A gap from dropping squares of the density: 5 electrons in 4 orbitals of OF at 1.30 Å

OF, with its nuclei 1.30 Å apart along z. We keep 5 electrons in 4 localized ROHF/cc-pVTZ orbitals of the doublet, and freeze the other 12. Filled in the mean field: 1 = px(F), 2 = σ(O–F). Half filled: 3 = py(O). Empty: 4 = σ*(O–F).
H = Σ h_pq E_pq + ½ Σ (pq|rs) (E_pq E_rs − δ_qr E_ps), where E_pq = a†_p↑ a_q↑ + a†_p↓ a_q↓. It is defined by these rounded integrals, in millihartree, with h_pq = h_qp and (pq|rs) = (qp|rs) = (rs|pq). Any others are small, and are set to zero.
h11 = −3410, h22 = −3989, h33 = −2631, h44 = −2827, h24 = 336
(11|11) = 929, (11|22) = 704, (11|33) = 400, (11|44) = 626, (22|22) = 886, (22|33) = 593, (22|44) = 774, (33|33) = 799, (33|44) = 640, (44|44) = 757
(12|12) = 45, (13|13) = 4, (14|14) = 29, (23|23) = 22, (24|24) = 235, (34|34) = 35
(11|24) = −219, (22|24) = −69, (33|24) = 150, (44|24) = 1
(12|14) = −33, (23|34) = 23

The aim is a proved window on the lowest doublet level of one symmetry, with a gap that comes from an operator below H whose levels can be written down. The exact low levels and their states were computed first, by diagonalization. No proof relies on them, but they were used to pose the problem, and help to choose the symmetry, where to start, which bounds to try or keep and when to stop. A ket such as |2udu⟩ is the normalized, spin-adapted configuration with those occupations n1, n2, …, where u and d are single electrons that raise and lower the running spin by ½ (Condon–Shortley phases, creators in orbital order). Numbers are shown rounded, so 0.00 need not be exactly zero, and bounds are rounded outwards. Any number whose inputs aren't all shown comes from unrounded values, and a list of the lowest or largest may stop within a tie.

Setting up
Every term of H conserves the parity of n3 and of n1. E₁ ≤ E₂ ≤ … are the levels of H on the 5 doublet configurations of 5 electrons with n3 odd and n1 even.
Measure energies from ⟨22u0|H|22u0⟩ = 2h11 + 2h22 + h33 + (11|11) + (22|22) + 4(11|22) + 2(11|33) + 2(22|33) − 2(12|12) − (13|13) − (23|23) = −2·3410 − 2·3989 − 2631 + 929 + 886 + 4·704 + 2·400 + 2·593 − 2·45 − 4 − 22 = −10928. The mean field of |22u0⟩, F_pq = h_pq + Σ_r n_r [(pq|rr) − ½(pr|rq)], has F11 = −720, F22 = −1158, F33 = −271.5 and F44 = 331.5, with the rest at most 0.5 in size.
The diagonal energies:
  |22u0⟩ at 0
  ⟨2udu|H|2udu⟩ = F44 − F22 − (22|44) + 1.5(23|23) + ½(24|24) = 331.5 + 1158 − 774 + 1.5·22 + ½·235 = 866 (σ → σ*)
  ⟨2uud|H|2uud⟩ = F44 − F22 − (22|44) − ½(23|23) + 1.5(24|24) + (34|34) = 331.5 + 1158 − 774 − ½·22 + 1.5·235 + 35 = 1092
  ⟨02u2|H|02u2⟩ = 2F44 − 2F11 + (11|11) + (44|44) − 4(11|44) + 2(14|14) = 2·331.5 + 2·720 + 929 + 757 − 4·626 + 2·29 = 1343 (px(F)² → σ*²)
  |20u2⟩ at 1996

A trial state for E₁
Let ψ be the normalized lowest state in a trial space of selected configurations, with the mean μ (an upper bound), the residual r = (H − μ)ψ and the variance σ² = |r|². Select |22u0⟩. Then μ = 0.0 and σ² = 56900. Adding a configuration f, with residual r and Δ = H_ff − μ, should lower μ by the second-order gain √(Δ²/4 + r²) − Δ/2 ≈ r²/Δ. Each addition cancels its share of σ², but brings new residuals.
Candidates to add:
  |20u2⟩ (σ² → σ*²): r = 235, Δ = 1996, gain 27, share 97%
Add it. Then μ = −27.29 and σ² = 1650. If the first level is E and the second is at least β > μ, then ⟨(H − E)(H − β)⟩ ≥ 0 gives Temple's bound E ≥ μ − σ²/(β − μ), whose last term is the loss.

Dropping every square
For any occupations ν, put ρ_pp = n_p − ν_p and, for p < q, ρ_pq = E_pq + E_qp. With a and b running over these pairs, H = c + Σ u_a ρ_a + W, where W = ½ Σ (a|b) ρ_a ρ_b and u_pq = h_pq + Σ_r [ν_r (pq|rr) − ½(pr|rq)]. Any part of W with a positive definite matrix is a sum of squares and can be dropped, as in Onsager's argument.
Take ν from |22u0⟩, so that u_pq = F_pq + ½ Σ_r (ν_r − 1)(pr|rq):
  u11 = −720 + ½(929 + 45 − 29) = −247.5
  u22 = −1158 + ½(45 + 886 − 235) = −810
  u33 = −271.5 + ½(4 + 22 − 35) = −276
  u44 = 331.5 + ½(29 + 235 − 757) = 85
  u24 = 0.5 + ½(−33 − 69 − 1) = −51
There W has the mean ½ Σ (pq|pq)⟨ρ_pq²⟩ = ½·4 + 29 + ½·22 + 235 + ½·35 = 294.5, so c = −294.5. The matrix (a|b) is positive definite, by an exact check, so W ≥ 0. That leaves the one-electron operator 2096.5 + Σ u_pq E_pq. Rotating the orbitals within each symmetry to diagonalize u turns its diagonal into −247.5, −812.9, −276.0 and 87.9. The lowest fillings in this sector:
  2210, one doublet: 2096.5 − 2·247.5 − 2·812.9 − 276.0 = −300.3
  0212, one doublet: −300.3 + 2·247.5 + 2·87.9 = 370.5
  2111, two doublets: −300.3 + 812.9 + 87.9 = 600.5
So E₁ ≥ −301 and E₂ ≥ 370. With β = 370, E₁ ≥ −27.29 − 1650/397 = −31.5.

Keeping the Coulomb terms
For a diagonal bound, keep back C = ½κ Σ (pp|qq) ρ_pp ρ_qq − ½η Σ ρ_pp² from W, and borrow ½ε ρ_pq² for each p < q, with ε large enough that the rest is positive definite given Σ ρ_pp = 0. Since ρ_pq is at most m = 2 − |n_p + n_q − 2| in size, H is at least the diagonal B = c + Σ u_pp ρ_pp + C − Σ |u_pq| m − ½ε Σ m². Scan 21 pairs of κ and η. With β for level 2 of B, these rows have the best pair and some others:
  κ = 0 and η = 0: ε = 0, β = 370.5
  κ = 0.5 and η = 20: ε = 43, β = 180
  κ = 0.5 and η = 40: ε = 22, β = 317
  κ = 0.5 and η = 80: ε = 0, β = 442
  κ = 0.5 and η = 160: ε = 0, β = 164.5
  κ = 0.8 and η = 80: ε = 170, β = −818.5
  κ = 1 and η = 80: ε = 647, β = −4386.5
With κ = 0.5 and η = 80, an exact check allows ε = 0, and B is lowest in this sector for these occupations:
  2210, one doublet: −294.5 + 0 + 0 − 102 + 0 = −396.5
  2111, two doublets: −294.5 + 895 − 56.25 − 102 + 0 = 442.25
  0212, one doublet: −294.5 + 665 + 114 + 0 + 0 = 484.5
So E₁ ≥ −397 and E₂ ≥ 442. With β = 442, E₁ ≥ −27.29 − 1650/469 = −30.81.

Giving the squares back to the lowest configurations
On |22u0⟩, |2uud⟩ and |2udu⟩, B is −396.5, 442 and 442, whereas H_ff is 0, 1092 and 866. On the rest, B ≥ 484.
Let i and j run over a model space, and on the span of the other configurations let H be at least a diagonal matrix with entries b_f > e. Completing the square in their amplitudes folds them into the effective Hamiltonian M_ij = H_ij − Σ_f H_if H_fj/(b_f − e) (Löwdin's partitioning). As H − e has no more negative eigenvalues than M − e, and M falls as e rises, level k is at least the lesser of e and M's k-th eigenvalue.
Fold into |22u0⟩, |2uud⟩ and |2udu⟩, with b_f = B_f and e = 480. This e is a round value near the best one, which was found numerically. The largest terms:
  |20u2⟩: couplings 235, −72, −74; H_ff = 1996, b_f − e = 688.5
  |02u2⟩: couplings 29, −40, −23; H_ff = 1343, b_f − e = 4.5
Then:
  M11 = 0 − 29²/4.5 − 235²/688.5 = −267
  M22 = 1092 − 40.42²/4.5 − 72²/688.5 = 721
  M33 = 866 − 23.3²/4.5 − 74²/688.5 = 737
  M12 = −15 + 29·40.4/4.5 + 235·72/688.5 = 270
  M23 = 173 − 40.4·23.3/4.5 − 72·74/688.5 = −44
M's lower triangle:
  |22u0⟩: −267
  |2uud⟩: 270, 721
  |2udu⟩: 200, −44, 737
Its eigenvalues are −374, 772 and 793. So E₂ ≥ 480. With β = 480, E₁ ≥ −27.29 − 1650/507 = −30.55.
Keeping squares within bonds was also tried, and gives β = −203 (computed), so it isn't used.

Improving the trial state for E₁
Candidates to add:
  |2uud⟩: r = −0.993·15 + 0.12·72 = −6.3, Δ = 1119, gain 0.035, share 2%
  |2udu⟩: r = 0.9933·24.04 + 0.1154·74.25 = 32.45, Δ = 893, gain 1.2, share 64%
  |02u2⟩: r = 0.993·29 − 0.115·45 = 23.6, Δ = 1370, gain 0.41, share 34%
Add |2udu⟩ and |02u2⟩, the best two of these for the window. Then μ = −28.909 and σ² = 140. So E₁ ≥ −28.9088 − 140.2/509 = −29.185.

Result
So E₁ lies in [−29.185, −28.908], a window of 0.277. Diagonalization gives E₁ = −29.0381 and E₂ = 773 (computed).
Temple's loss with each β, for the states with σ² = 1650 and 140:
  no squares kept, β = 370: 4.2 and 0.35
  Coulomb terms, β = 442: 3.5 and 0.30
  folding, β = 480: 3.3 and 0.28
  the exact E₂, β = 773: 2.1 and 0.17

A second case: 4 electrons in a triplet, with the same Hamiltonian

The aim is a proved window on the lowest triplet level of one symmetry, with a gap that comes from an operator below H whose levels can be written down. Again the exact levels and states were used to pose the problem, and help to choose the symmetry, where to start and when to stop.

Setting up
Every term of H conserves the parity of n3 and of n1. E₁ ≤ E₂ ≤ … are the levels of H on the 5 triplet configurations of 4 electrons with n3 odd and n1 odd.
Measure energies from ⟨u2u0|H|u2u0⟩ = h11 + 2h22 + h33 + (22|22) + 2(11|22) + (11|33) + 2(22|33) − (12|12) − (13|13) − (23|23) = −3410 − 2·3989 − 2631 + 886 + 2·704 + 400 + 2·593 − 45 − 4 − 22 = −10210. The mean field of |u2u0⟩ has F11 = −1184.5, F22 = −1839.5, F33 = −669.5, F44 = −280 and F24 = 203.
The diagonal energies:
  |u2u0⟩ at 0
  ⟨uudu|H|uudu⟩ = F44 − F22 − (22|44) − ½(12|12) + 1.5(13|13) − ⅓(14|14) + (23|23) + (1/6)(24|24) + (1/6)(34|34) = −280 + 1839.5 − 774 − ½·45 + 1.5·4 − ⅓·29 + 22 + (1/6)·235 + (1/6)·35 = 826.3 (σ → σ*)
  ⟨uduu|H|uduu⟩ = F44 − F22 − (22|44) + 1.5(12|12) + ½(13|13) + ½(24|24) − ½(34|34) = −280 + 1839.5 − 774 + 1.5·45 + ½·4 + ½·235 − ½·35 = 955
  ⟨uuud|H|uuud⟩ = F44 − F22 − (22|44) − ½(12|12) + (5/6)(14|14) − ½(23|23) + (4/3)(24|24) + (5/6)(34|34) = −280 + 1839.5 − 774 − ½·45 + (5/6)·29 − ½·22 + (4/3)·235 + (5/6)·35 = 1118.7
  |u0u2⟩ at 2136

A trial state for E₁
Select |u2u0⟩. Then μ = 0.0 and σ² = 139000.
Candidates to add:
  |uuud⟩: r = −229, Δ = 1119, gain 45, share 38%
  |uduu⟩: r = 170, Δ = 955, gain 29, share 21%
  |u0u2⟩ (σ² → σ*²): r = 235, Δ = 2136, gain 26, share 40%
Add |uuud⟩, the best one of these for μ. Then μ = −44.9 and σ² = 47800. Instead, |uduu⟩ gives μ = −29.5, σ² = 81500; |u0u2⟩ gives μ = −25.5, σ² = 61400.

Dropping every square
Take ν from |u2u0⟩, so that u_pq = F_pq + ½ Σ_r (ν_r − 1)(pr|rq):
  u11 = −1184.5 + ½(45 − 29) = −1176.5
  u22 = −1839.5 + ½(886 − 235) = −1514
  u33 = −669.5 + ½(22 − 35) = −676
  u44 = −280 + ½(235 − 757) = −541
  u24 = 203 + ½(−69 − 1) = 168
There W has the mean ½ Σ (pq|pq)⟨ρ_pq²⟩ = ½·45 + ½·29 + ½·22 + 235 + ½·35 = 300.5, so c = −300.5. The matrix (a|b) is positive definite, by an exact check, so W ≥ 0. That leaves the one-electron operator 4580 + Σ u_pq E_pq. Rotating the orbitals within each symmetry to diagonalize u turns its diagonal into −1176.5, −1542.2, −676.0 and −512.8. The lowest fillings in this sector:
  1210, one triplet: 4580 − 1176.5 − 2·1542.2 − 676.0 = −356.9
  1111, three triplets: −356.9 + 1542.2 − 512.8 = 672.5
  1012, one triplet: −356.9 + 2·1542.2 − 2·512.8 = 1701.9
So E₁ ≥ −357 and E₂ ≥ 672. With β = 672, E₁ ≥ −44.9 − 47800/717 = −112.

Keeping the Coulomb terms
Scan 21 pairs of κ and η. With β for level 2 of B, these rows have the best pair and some others:
  κ = 0 and η = 0: ε = 0, β = 336.5
  κ = 0.5 and η = 0: ε = 70, β = −480
  κ = 0.8 and η = 0: ε = 527.5, β = −5955.5
  κ = 1 and η = 5: ε = 13871.5, β = −166079
  κ = 1 and η = 10: ε = 6818.5, β = −81448
  κ = 1 and η = 20: ε = 3292, β = −39140
  κ = 1 and η = 40: ε = 1528.5, β = −17998
With κ = 0 and η = 0, an exact check allows ε = 0, and B is lowest in this sector for these occupations:
  1210, one triplet: −300.5 + 0 + 0 − 336 + 0 = −636.5
  1111, three triplets: −300.5 + 973 + 0 − 336 + 0 = 336.5
  1012, one triplet: −300.5 + 1946 + 0 − 336 + 0 = 1309.5
So E₁ ≥ −637 and E₂ ≥ 336. With β = 336, E₁ ≥ −44.9 − 47800/381 = −171.
Keeping squares within bonds was also tried, and gives β = −109 (computed), so it isn't used.

Improving the trial state for E₁
Candidates to add:
  |uudu⟩: r = −0.981·52.7 + 0.19·91 = −34, Δ = 871, gain 1.3, share 2%
  |uduu⟩: r = 0.981·170 − 0.19·168 = 135, Δ = 1000, gain 18, share 38%
  |u0u2⟩: r = 0.981·235 − 0.193·321 = 169, Δ = 2181, gain 13, share 60%
Add |uduu⟩ and |u0u2⟩, the best two of these for the window. Then μ = −74.46 and σ² = 326. So E₁ ≥ −74.46 − 326/746 = −74.90.

Result
So E₁ lies in [−74.9, −74.46], a window of 0.44. Diagonalization gives E₁ = −74.830 and E₂ = 789 (computed).
Temple's loss with each β, for the states with σ² = 47800 and 326:
  no squares kept, β = 672: 67 and 0.44
  Coulomb terms, β = 336: 130 and 0.79
  the exact E₂, β = 789: 57 and 0.38